Is the CCSD density matrix that of any state? HSO⁻ with O–S–H at 180°, (12e, 8o)

The model geometry is Cs, with these bond lengths in Å: S–O 1.59; S–H 1.42. Angle: H–S–O 109°. From there the angle O–S–H is set to 180°. H is the Coulomb Hamiltonian of 12 electrons in the 8 natural orbitals of a ¹A′ CASSCF/cc-pVDZ solution, with 7 inner orbitals (5 a′, 2 a″) kept full. This finite model is defined by its integrals in double precision, and its lower bounds say nothing about the continuum.

Orbitals (Cs labels; main atomic weights):
1 (a′): mainly s; O 2s 82%, S 3s 12%
2 (a′): mixed; S 3s 64%, O 2p 10%
3 (a″): π*(S–O); S 3p 54%, O 2p 44%
4 (a′): σ(S–O, S–H); S 3p 45%, O 2p 39%
5 (a′): mixed; S 3p 50%, O 2p 47%
6 (a′): σ*(S–O, S–H); O 2p 43%, H 1s 31%
7 (a′): mixed; O 2p 39%, H 1s 25%, S 3p 24%
8 (a′): σ*(S–O, S–H); S 3p 51%, O 2p 19%

The determinant Φ with occupations |22222200⟩ lies at −472.7057 hartree. E is H's lowest singlet eigenvalue, in millihartree (mEh) from there, and −E will be called the correlation energy. Which positivity conditions do the CCSD moments break, and does that take the CCSD energy below E?

Energy bounds are rounded outwards (lower ones down, upper ones up), and the Hartree–Fock, MP2, CCSD and CCSD(T) energies towards E. The bounds' gaps, and the percentages that follow, come from the printed numbers.

⟨H⟩ is linear in the one- and two-electron density matrices (the moments), so its minimum under conditions that every state obeys is a lower bound, here certified in interval arithmetic. The minimizing moments are called the optimum. With annihilators a, occupations n = a†a and their total N, ⟨B†B⟩ ≥ 0 for any linear combination B of monomials aa (D), a†a† (Q) or a†a (G). For aaa (T1) or a†aa (T2), the three-electron terms cancel in ⟨B†B + BB†⟩ ≥ 0. The moments are spin-invariant, and obey the sum rules ⟨X(N − 12)⟩ = ⟨XS_z⟩ = 0 for X = 1 or a†a.

Full CI (224 ¹A′ functions) gives a state Ψ with the leading weights |22222200⟩ 0.768, |22222020⟩ 0.178, |22220220⟩ 0.018, |22220211⟩ 0.0062, |22212111⟩ 0.0050, |22221111⟩ 0.0036. Ψ proves E ≤ −100.885 and is numerically exact, so a lower bound's gap to that is its own slack. MP2, CCSD (iterated from the CISD amplitudes) and CCSD(T) are floating-point values for the same H, on the restricted Hartree–Fock solution that Φ relaxes to. Its HOMO–LUMO gap is 0.32 hartree. In mEh from Φ, it lies at −17.000, MP2 at −58.857, CCSD at −96.260 and CCSD(T) at −105.312.

The CCSD moments are symmetrized matrix elements between its left (Λ) and right states. They obey the sum rules and give its energy, but since the two states differ, squares need not be positive. Like the optima, they are uncertified. In this selection, n with no arrow counts both spins, and S is an orbital's spin.
rounded mean of | Ψ | CCSD | DQG+T1+T2 | DQG
n₁ | 1.998 | 1.998 | 1.998 | 1.998
n₂ | 1.997 | 1.999 | 1.997 | 1.995
n₃ | 1.994 | 1.992 | 1.994 | 1.993
n₄ | 1.981 | 1.986 | 1.980 | 1.974
n₅ | 1.935 | 1.936 | 1.934 | 1.923
n₆ | 1.625 | 1.801 | 1.622 | 1.598
n₇ | 0.434 | 0.256 | 0.439 | 0.473
n₈ | 0.036 | 0.032 | 0.037 | 0.046
a†₇↑a†₇↓a₆↓a₆↑ | −0.371 | −0.301 | −0.369 | −0.343
a†₇↑a†₇↓a₅↓a₅↑ | −0.118 | −0.131 | −0.117 | −0.110
a†₆↑a†₆↓a₅↓a₅↑ | 0.055 | 0.043 | 0.054 | 0.050
S₇·S₈ | −0.007 | −0.010 | −0.008 | −0.006
S₆·S₈ | −0.005 | −0.004 | −0.005 | −0.007

An eigenvalue is the least value of a condition's mean square over B with coefficients of norm 1. For the CCSD moments:
condition | eigenvalue | its operator B
D | −0.0025 | 0.56 a₈↓a₈↑ + 0.42 a₇↓a₆↑ − 0.42 a₇↑a₆↓ + 0.25 a₈↓a₆↑ − 0.25 a₈↑a₆↓ + …
Q | −0.027 | 0.63 a†₆↑a†₇↓ − 0.63 a†₆↓a†₇↑ − 0.24 a†₅↑a†₇↓ + 0.24 a†₅↓a†₇↑ − 0.12 a†₄↑a†₆↓ + …
G | −0.028 | 0.61 a†₆↑a₇↑ + 0.61 a†₆↓a₇↓ − 0.26 a†₅↑a₇↑ − 0.26 a†₅↓a₇↓ + 0.19 a†₇↑a₆↑ + …
T1 | −0.029 | 0.64 a₈↑a₇↑a₆↓ − 0.61 a₈↑a₇↓a₆↑ + 0.26 a₈↑a₇↓a₅↑ − 0.25 a₈↑a₇↑a₅↓ + 0.10 a₈↑a₆↓a₄↑ + …
T2 | −0.050 | 0.63 a†₆↓a₇↓a₆↑ − 0.35 n₇↓a₇↑ + 0.32 n₆↓a₇↑ − 0.31 n₆↑a₇↑ − 0.24 a†₅↓a₇↓a₆↑ + …

CCSD violates D, for example on orbitals 4 [σ(S–O, S–H)], 5 [mixed], 6 [σ*(S–O, S–H)], 7 [mixed] and 8 [σ*(S–O, S–H)]. Take B₁ = a₅↑a₄↑, B₂ = a₆↑a₅↑ and B₃ = a₈↑a₇↑.
rounded mean of | Ψ | CCSD
B₁†B₁ = n₄↑n₅↑ | 0.95941 | 0.96217
B₂†B₂ = n₅↑n₆↑ | 0.78282 | 0.86999
B₃†B₃ = n₇↑n₈↑ | 0.00608 | 0.00181
B₁†B₂ = −n₅↑a†₄↑a₆↑ | −0.00139 | −0.00471
B₁†B₃ = a†₄↑a†₅↑a₈↑a₇↑ | 0.02835 | 0.02991
B₂†B₃ = a†₅↑a†₆↑a₈↑a₇↑ | −0.03118 | −0.03264
For B = B₁ − B₂ − 24B₃, the last column gives ⟨B†B⟩ = 0.96217 + 0.86999 + 576×0.00181 + 2×0.00471 − 48×0.02991 − 48×0.03264 = −0.11826, against 2.38965 in Ψ.

CCSD violates Q, for example on orbitals 6 [σ*(S–O, S–H)] and 7 [mixed]. For B = a†₆↑a†₇↓, B†B = (1−n₆↑)(1−n₇↓) = 1 − n₆↑ − n₇↓ + n₆↑n₇↓ has the mean 0.004 in Ψ, but −0.007 in CCSD.

CCSD violates G, for example on orbitals 6 [σ*(S–O, S–H)] and 7 [mixed]. Take B₁ = a†₇↓a₆↓ and B₂ = a†₆↑a₇↑.
rounded mean of | Ψ | CCSD
B₁†B₁ = n₆↓(1−n₇↓) = n₆↓ − n₆↓n₇↓ | 0.780 | 0.869
B₂†B₂ = (1−n₆↑)n₇↑ = n₇↑ − n₆↑n₇↑ | 0.184 | 0.096
B₁†B₂ = a†₆↓a₇↓a†₆↑a₇↑ = a†₆↑a†₆↓a₇↓a₇↑ | −0.371 | −0.301
In the last column the cross term's size exceeds the Cauchy–Schwarz limit √(0.869×0.096) = 0.289. For B = B₁ + 3B₂, ⟨B†B⟩ = 0.869 + 9×0.096 − 6×0.301 = −0.073, against 0.210 in Ψ.

CCSD violates T1, for example on orbitals 5 [mixed], 6 [σ*(S–O, S–H)] and 7 [mixed]. Take B₁ = a₇↓a₆↑a₅↑ and B₂ = a₇↑a₆↓a₅↑ (braces are anticommutators).
rounded mean of | Ψ | CCSD
{B₁†, B₁} = n₅↑n₆↑n₇↓ + (1−n₅↑)(1−n₆↑)(1−n₇↓) = 1 − n₅↑ − n₆↑ − n₇↓ + n₅↑n₆↑ + n₅↑n₇↓ + n₆↑n₇↓ | 0.011 | −0.003
{B₂†, B₂} = n₅↑n₆↓n₇↑ + (1−n₅↑)(1−n₆↓)(1−n₇↑) | 0.008 | −0.003
{B₁†, B₂} = [n₅↑ + (1−n₅↑)]a†₆↑a†₇↓a₇↑a₆↓ = a†₆↑a†₇↓a₇↑a₆↓ | 0.000 | 0.011
The last column's −0.003 for B₁ is already impossible, and the cross term makes it worse. For B = B₁ − B₂, ⟨B†B + BB†⟩ = −0.003 − 0.003 − 2×0.011 = −0.028, against 0.019 in Ψ.

CCSD violates T2, for example on orbitals 6 [σ*(S–O, S–H)] and 7 [mixed]. For B = a†₆↓a₇↓a₆↑, {B†, B} = n₆↑(1−n₆↓)n₇↓ + (1−n₆↑)n₆↓(1−n₇↓) = n₆↓ − n₆↑n₆↓ + n₆↑n₇↓ − n₆↓n₇↓ has the mean 0.007 in Ψ, but −0.017 in CCSD.

The lower bounds L are:
conditions | L | gap over −E | seconds
DQ | −295.378 | 193% | 0.2
DQG | −107.143 | 6.2% | 0.4
DQG+T1 | −106.303 | 5.4% | 0.7
DQG+T1+T2 | −101.246 | 0.36% | 6.9
Each comes with an identity ⟨H⟩ − L = a sum of squares, which holds for any moments that obey the sum rules. Split by condition, the certificates found give, in mEh:
certificate | moments | D | Q | G | T1 | T2 | rounding | ⟨H⟩ − L
DQ | Ψ | 26.906 | 167.586 | – | – | – | 0.001 | 194.493
DQ | CCSD | 28.042 | 171.076 | – | – | – | 0.000 | 199.118
DQG | Ψ | 0.219 | 1.867 | 4.172 | – | – | 0.000 | 6.258
DQG | CCSD | 0.377 | 2.907 | 7.600 | – | – | −0.001 | 10.883
DQG+T1 | Ψ | 0.000 | 1.394 | 3.214 | 0.810 | – | 0.000 | 5.418
DQG+T1 | CCSD | 0.000 | 2.375 | 6.553 | 1.116 | – | −0.001 | 10.043
DQG+T1+T2 | Ψ | 0.000 | 0.038 | 0.003 | 0.000 | 0.320 | 0.000 | 0.361
DQG+T1+T2 | CCSD | 0.000 | 0.368 | 0.003 | 0.000 | 4.615 | 0.000 | 4.986

CCSD is at least 4.625 mEh above E (about 4.6% of −E), although no state has its moments. Only DQG+T1+T2 shows that CCSD(T) is below E, and puts it at least 4.066 mEh below (about 4.0% of −E). MP2 is at least 42.028 mEh above E (about 42% of −E).